Density-matrix bounds for Cl₂⁺ as its bond stretches, (9e, 6o)

The bond length is set to r = 1.6, 1.92, 2.3, 2.8, 3.3, 3.8 and 4.8 Å. At each point H is the Coulomb Hamiltonian of 9 electrons in the 6 natural orbitals of a ²B₃g CASSCF/cc-pVTZ solution, with 12 inner orbitals (4 ag, 1 b₂g, 1 b₃g, 4 b₁u, 1 b₂u, 1 b₃u) kept full. The orbitals are instead those of ²B₁u at 3.3, 3.8 and 4.8 Å. This finite model is defined by its integrals in double precision, and its lower bounds say nothing about the continuum.

Orbitals at 1.92 Å (D2h labels; main atomic weights):
1 (b₃u): π; Cl 3p 99%
2 (b₂g): π*; Cl 3p 100%
3 (b₂u): π; Cl 3p 98%
4 (ag): σ; Cl 3p 95%
5 (b₃g): π*; Cl 3p 100%
6 (b₁u): σ*; Cl 3p 88%, Cl 3s 8%

E(r) is H's lowest doublet eigenvalue, in millihartree (mEh) from −918.588 hartree. The correlation energy will mean its depth below Φ, the high-spin determinant of these orbitals with most weight in that state. How do the lower bounds hold up along this path, and what do they prove about its shape?

Energy bounds are rounded outwards (lower ones down, upper ones up). The gaps and percentages that follow come from the printed numbers, and are rounded up where marked ≤.

⟨H⟩ is linear in the one- and two-electron density matrices (the moments), so its minimum under conditions that every state obeys is a lower bound, here certified in interval arithmetic. The minimizing moments are called the optimum. With annihilators a, occupations n = a†a and their total N, ⟨B†B⟩ ≥ 0 for any linear combination B of monomials aa (D), a†a† (Q) or a†a (G). For aaa (T1) or a†aa (T2), the three-electron terms cancel in ⟨B†B + BB†⟩ ≥ 0. With S_z = S = 1/2, the sum rules are ⟨X(N↑ − 5)⟩ = ⟨X(N↓ − 4)⟩ = ⟨XS₊⟩ = 0 for X = 1 or a†a.

Full CI gives the trial state Ψ, which is numerically exact, so the gaps below are the lower bounds' own slack.
r | state | natural occupations | weight of Φ | correlation energy | E ≤
1.6 Å | ²B₃g | 2.00 2.00 1.99 1.98 1.01 0.02 | 0.99 | 20.8 | 51.474
1.92 Å | ²B₃g | 2.00 2.00 1.97 1.95 1.03 0.06 | 0.96 | 42.4 | −42.155
2.3 Å | ²B₃g | 2.00 1.99 1.93 1.88 1.07 0.14 | 0.90 | 76.7 | −11.61
2.8 Å | ²B₃g | 2.00 1.99 1.87 1.75 1.12 0.28 | 0.80 | 123 | 45.1
3.3 Å | ²B₁u | 2.00 2.00 1.92 1.09 1.08 0.91 | 0.50 | 203 | 64.4
3.8 Å | ²B₁u | 2.00 2.00 1.86 1.14 1.03 0.97 | 0.45 | 222 | 74.4
4.8 Å | ²B₁u | 2.00 2.00 1.78 1.22 1.00 1.00 | 0.39 | 241 | 82.2
At 3.3 Å, 3.8 Å and 4.8 Å, Φ is a poor reference. It may lie well above the Hartree–Fock determinant, which would make the relative gaps there look smaller.

Lower bounds, with each gap as a share of the correlation energy:
r | DQ | DQG | DQG+T1 | DQG+T1+T2
1.6 Å | 27.1 (117%) | 51.229 (1.2%) | 51.326 (0.71%) | 51.473 (≤ 0.0049%)
1.92 Å | −101.5 (140%) | −43.633 (3.5%) | −43.280 (2.7%) | −42.156 (≤ 0.0024%)
2.3 Å | −137.4 (164%) | −18.72 (9.3%) | −18.09 (8.4%) | −13.85 (2.9%)
2.8 Å | −172 (177%) | 15.3 (24%) | 15.3 (24%) | 20.4 (20%)
3.3 Å | −218 (139%) | 14.4 (25%) | 14.4 (25%) | 15.4 (24%)
3.8 Å | −241 (142%) | 9.1 (29%) | 9.1 (29%) | 9.3 (29%)
4.8 Å | −268 (145%) | 2.1 (33%) | 2.1 (33%) | 2.2 (33%)
mean seconds | 0.06 | 0.1 | 0.2 | 0.7

Next is the DQG optimum, uncertified. An eigenvalue is the least value of a condition's mean square over B with coefficients of norm 1 (– if above −10⁻⁵). At 2.3 Å, 2.8 Å, 3.3 Å, 3.8 Å and 4.8 Å another doublet is so close that the optimum may resemble a mixture of states.
r | DQG gap | largest difference from Ψ's occupations | T1 eigenvalue | T2 eigenvalue | gap closed by T1
1.6 Å | 0.245 | 0.0010 | −0.00056 | −0.00090 | 40%
1.92 Å | 1.478 | 0.0071 | −0.0021 | −0.0029 | 24%
2.3 Å | 7.11 | 0.042 | −0.013 | −0.016 | 8.9%
2.8 Å | 29.8 | 0.49 | −0.0038 | −0.049 | 0%
3.3 Å | 50.0 | 0.42 | −0.031 | −0.072 | 0%
3.8 Å | 65.3 | 0.34 | – | −0.061 | 0%
4.8 Å | 80.1 | 0.28 | – | −0.061 | 0%

At 1.92 Å, Ψ has the leading weights |222210⟩ 0.957, |221121⟩ 0.029, |222012⟩ 0.012 (digits are occupations of that point's natural orbitals, in order). The DQG optimum violates T2, for example on orbitals 3 [π], 4 [σ] and 6 [σ*]. Take B₁ = a†₆↑a₄↓a₃↓ and B₂ = a†₄↑a₆↓a₃↓ (braces are anticommutators).
rounded mean of | Ψ | DQG
{B₁†, B₁} = n₃↓n₄↓(1−n₆↑) + (1−n₃↓)(1−n₄↓)n₆↑ = n₆↑ + n₃↓n₄↓ − n₃↓n₆↑ − n₄↓n₆↑ | 0.9568 | 0.9536
{B₂†, B₂} = n₃↓(1−n₄↑)n₆↓ + (1−n₃↓)n₄↑(1−n₆↓) | 0.0116 | 0.0125
{B₁†, B₂} = −[n₃↓ + (1−n₃↓)]a†₄↑a†₄↓a₆↓a₆↑ = −a†₄↑a†₄↓a₆↓a₆↑ | 0.1055 | 0.1132
For B = B₁ − 8B₂, the last column gives ⟨B†B + BB†⟩ = 0.9536 + 64×0.0125 − 16×0.1132 = −0.0576, against 0.0112 in Ψ. Alone, this 2×2 block gives E ≥ −43.553, closing 5.4% of the gap.

That optimum also violates T1, for example on orbitals 2 [π*], 3 [π], 4 [σ] and 6 [σ*]. Take B₁ = a₃↓a₂↓a₂↑, B₂ = a₄↓a₄↑a₃↓ and B₃ = a₆↓a₆↑a₃↓.
rounded mean of | Ψ | DQG
{B₁†, B₁} = n₂↑n₂↓n₃↓ + (1−n₂↑)(1−n₂↓)(1−n₃↓) = 1 − n₂↑ − n₂↓ − n₃↓ + n₂↑n₂↓ + n₂↑n₃↓ + n₂↓n₃↓ | 0.9692 | 0.9624
{B₂†, B₂} = n₃↓n₄↑n₄↓ + (1−n₃↓)(1−n₄↑)(1−n₄↓) | 0.9581 | 0.9550
{B₃†, B₃} = n₃↓n₆↑n₆↓ + (1−n₃↓)(1−n₆↑)(1−n₆↓) | 0.0129 | 0.0139
{B₁†, B₂} = [n₃↓ + (1−n₃↓)]a†₂↑a†₂↓a₄↓a₄↑ = a†₂↑a†₂↓a₄↓a₄↑ | 0.0034 | 0.0041
{B₁†, B₃} = [n₃↓ + (1−n₃↓)]a†₂↑a†₂↓a₆↓a₆↑ = a†₂↑a†₂↓a₆↓a₆↑ | −0.0309 | −0.0347
{B₂†, B₃} = [n₃↓ + (1−n₃↓)]a†₄↑a†₄↓a₆↓a₆↑ = a†₄↑a†₄↓a₆↓a₆↑ | −0.1055 | −0.1132
For B = B₁ + 3B₂ + 23B₃, the last column gives ⟨B†B + BB†⟩ = 0.9624 + 9×0.9550 + 529×0.0139 + 6×0.0041 − 46×0.0347 − 138×0.1132 = −0.2827, against 0.4562 in Ψ. Alone, this 3×3 block gives E ≥ −43.574, closing 4.0% of the gap.

At 4.8 Å, where the DQG gap is largest in mEh, Ψ has the leading weights |222120⟩ 0.393, |222102⟩ 0.389, |221211⟩ 0.218. The DQG optimum violates T2, for example on orbitals 1 [π*], 3 [σ] and 6 [π*]. For B = a†₃↑a₆↓a₁↓, {B†, B} = n₁↓(1−n₃↑)n₆↓ + (1−n₁↓)n₃↑(1−n₆↓) = n₃↑ − n₁↓n₃↑ + n₁↓n₆↓ − n₃↑n₆↓ has the rounded mean 0.000 in Ψ, but −0.032 in that optimum. Alone, this inequality gains next to nothing.

One point's lower bound and another's upper bound enclose E(4.8 Å) − E(1.92 Å), which the trial energies put at 124.355.
conditions | at least | at most | width over that
DQG | 2.1 − (−42.155) = 44.255 | 82.2 − (−43.633) = 125.833 | 66%
DQG+T1 | 2.1 − (−42.155) = 44.255 | 82.2 − (−43.280) = 125.48 | 65%
DQG+T1+T2 | 2.2 − (−42.155) = 44.355 | 82.2 − (−42.156) = 124.356 | 64%
DQG proves that 1.92 Å is the lowest of these points in this orbital space, whereas DQ cannot rule out 2.3 Å, 2.8 Å, 3.3 Å, 3.8 Å or 4.8 Å.